A quantum dot of 13 unit cubes in three layers

Layer 1:
· A ·
B C ·
D E ·

Layer 2:
· F G
H I ·
J K ·

Layer 3:
· · ·
L M ·
· · ·

Layers are stacked along z, with x to the right and y up the page. Bound the lowest eigenvalue λ of the continuum −∇² in the union of A to M, with ψ = 0 on its surface. How is the kinetic energy shared between the directions?

Bounds, including the ranges in percent, are rounded outwards (lower ones down, upper ones up). Gaps and those ranges come from the printed bounds.

Enlarging the dot lowers λ, so the enclosing 3×3×3 box gives λ ≥ π²(1/9 + 1/9 + 1/9) ≥ 3.289. The ball of the same volume 13, with a radius just under 1.4587, lies lower too (Faber–Krahn), so λ ≥ π²/1.4587² ≥ 4.638. Along a wall-to-wall chord of length ℓ, the kinetic energy is at least π²/ℓ² per unit probability. Summed over the axis-parallel chords through a point, 1/ℓ² is 1/9 + 1/9 + 1/4 = 17/36 in C and I; 1/9 + 1/4 + 1/4 = 11/18 in B, E, F, H and K; 1/4 + 1/4 + 1/4 = 3/4 in D and J; 1/9 + 1/4 + 1 = 49/36 in A, L and M; 1/4 + 1 + 1 = 9/4 in G. So λ ≥ 17π²/36 ≥ 4.660.

A plane section, which costs at least its own lowest level (certified separately), can replace two of the chords. Each cube then pays for its section and for the chord normal to it.

normal | sections and their lower bounds | a cheapest cube | λ ≥
x | ACEFIKM 3.26; BDHJL 4.69; G 19.73 | C: 3.26 + π²/4 | 5.72
y | BCHILM 3.56; DEJK 4.93; AFG 9.58 | C: 3.56 + π²/9 | 4.65
z | FGHIJK 4.66; ABCDE 4.69; LM 12.33 | H: 4.66 + π²/9 | 5.75

The inscribed 2×2×2 box BCDEHIJK gives λ ≤ 3π²/4 ≤ 7.403. A better trial state mixes the normalized ground states of three boxes, each extended by zero: u₁ on BCDEHIJK (2×2×2, level 7.403), u₂ on ACEFIK (1×3×2, level 13.44) and u₃ on BCHILM (2×1×3, level 13.44). Where they overlap, (∫uᵢuⱼ, ∫∇uᵢ·∇uⱼ) is (0.486, 2.94) for u₁u₂ and u₁u₃; (0.348, 1.63) for u₂u₃. These are rounded to the safe side, and ψ = 10u₁ + u₂ + u₃ has ∫ψ² ≥ 122.136 and ∫|∇ψ|² ≤ 888.04, so λ ≤ 7.271.

Hersch's method gives each shared face its own number p, and adds p∫ψ² over that face to the energy on one side and −p∫ψ² on the other, which changes nothing in total. Each cube then separates into intervals with these Robin coefficients at their ends (∞ at walls), and λ is at least the lowest cube's level. The table gives each interval's two coefficients and its ground state, with rounded constants and coordinates measured within the cube, and adds up the exact levels, each rounded down.

cube | x ends: ground state | y | z | level ≥
A | (∞, ∞): sin(πx) | (−2.1, ∞): sinh(2.03(1−y)) | (∞, −0.7): sin(0.921z) | 9.86 − 4.12 + 0.84 = 6.58
B | (∞, −0.3): sin(1.35x) | (0.1, ∞): sin(1.63(1−y)) | (∞, −0.2): sin(1.43z) | 1.82 + 2.66 + 2.05 = 6.53
C | (0.3, ∞): sin(1.74(1−x)) | (0.2, 2.1): sin(1.21(1−y) + 0.52) | (∞, −0.2): sin(1.43z) | 3.03 + 1.46 + 2.05 = 6.54
D | (∞, 0): sin(πx/2) | (∞, −0.1): sin(1.50y) | (∞, −0.3): sin(1.35z) | 2.46 + 2.26 + 1.82 = 6.54
E | (0, ∞): cos(πx/2) | (∞, −0.2): sin(1.43y) | (∞, −0.2): sin(1.43z) | 2.46 + 2.05 + 2.05 = 6.56
F | (∞, 3.6): sin(2.53x) | (−1.9, ∞): sinh(1.80(1−y)) | (0.7, ∞): sin(1.92(1−z)) | 6.39 − 3.24 + 3.68 = 6.83
G | (−3.6, ∞): sinh(3.59(1−x)) | (∞, ∞): sin(πy) | (∞, ∞): sin(πz) | −12.93 + 9.86 + 9.86 = 6.79
H | (∞, −0.4): sin(1.26x) | (0.6, ∞): sin(1.88(1−y)) | (0.2, 2.3): sin(1.24(1−z) + 0.49) | 1.59 + 3.53 + 1.53 = 6.65
I | (0.4, ∞): sin(1.79(1−x)) | (0.5, 1.9): cos(1.32y − 0.36) | (0.2, 2.5): sin(1.26(1−z) + 0.47) | 3.20 + 1.75 + 1.58 = 6.53
J | (∞, 0): sin(πx/2) | (∞, −0.6): sin(1.05y) | (0.3, ∞): sin(1.74(1−z)) | 2.46 + 1.10 + 3.03 = 6.59
K | (0, ∞): cos(πx/2) | (∞, −0.5): sin(1.17y) | (0.2, ∞): sin(1.69(1−z)) | 2.46 + 1.35 + 2.85 = 6.66
L | (∞, −0.2): sin(1.43x) | (∞, ∞): sin(πy) | (−2.3, ∞): sinh(2.25(1−z)) | 2.05 + 9.86 − 5.06 = 6.85
M | (0.2, ∞): sin(1.69(1−x)) | (∞, ∞): sin(πy) | (−2.5, ∞): sinh(2.46(1−z)) | 2.85 + 9.86 − 6.08 = 6.63

Hence λ ≥ 6.53, set by B and I, which beats the planes' 5.75. Subdividing tightens this. Each row below uses the optimal p on its grid for the lower bound, and Rayleigh–Ritz with piecewise triquadratic functions for the upper one. Graded parts grow as 1:3:5 from both ends.

parts per side | numbers p | functions | lower | upper | gap/upper | time
1 | 19 | 41 | 6.59 | 7.02 | 6.1% | 10 ms
2 equal | 232 | 547 | 6.72 | 6.93 | 3.0% | 40 ms
4 equal | 2176 | 5447 | 6.812 | 6.910 | 1.4% | 0.6 s
4 graded | 2176 | 5447 | 6.836 | 6.904 | 0.98% | 0.6 s
6 graded | 7704 | 19691 | 6.865 | 6.900 | 0.51% | 7.2 s

Let T be the ground state's kinetic energy along one axis. Multiplying that term by t is the same as dividing lengths along the axis by √t, and the new level is at most 6.900 + (t − 1)T.

axis | t | lower | upper | hence
x | 0.64 | 5.869 | 5.939 | T ≤ 2.87
x | 1.44 | 7.973 | 8.038 | T ≥ 2.43
y | 0.64 | 6.007 | 6.064 | T ≤ 2.49
y | 1.44 | 7.765 | 7.848 | T ≥ 1.96
z | 0.64 | 6.093 | 6.146 | T ≤ 2.25
z | 1.44 | 7.701 | 7.787 | T ≥ 1.82

With 6.865 ≤ λ ≤ 6.900, T is 35% to 42% of λ along x (the best trial state has 37.9%), 28% to 37% of λ along y (the best trial state has 32.3%) and 26% to 33% of λ along z (the best trial state has 29.8%).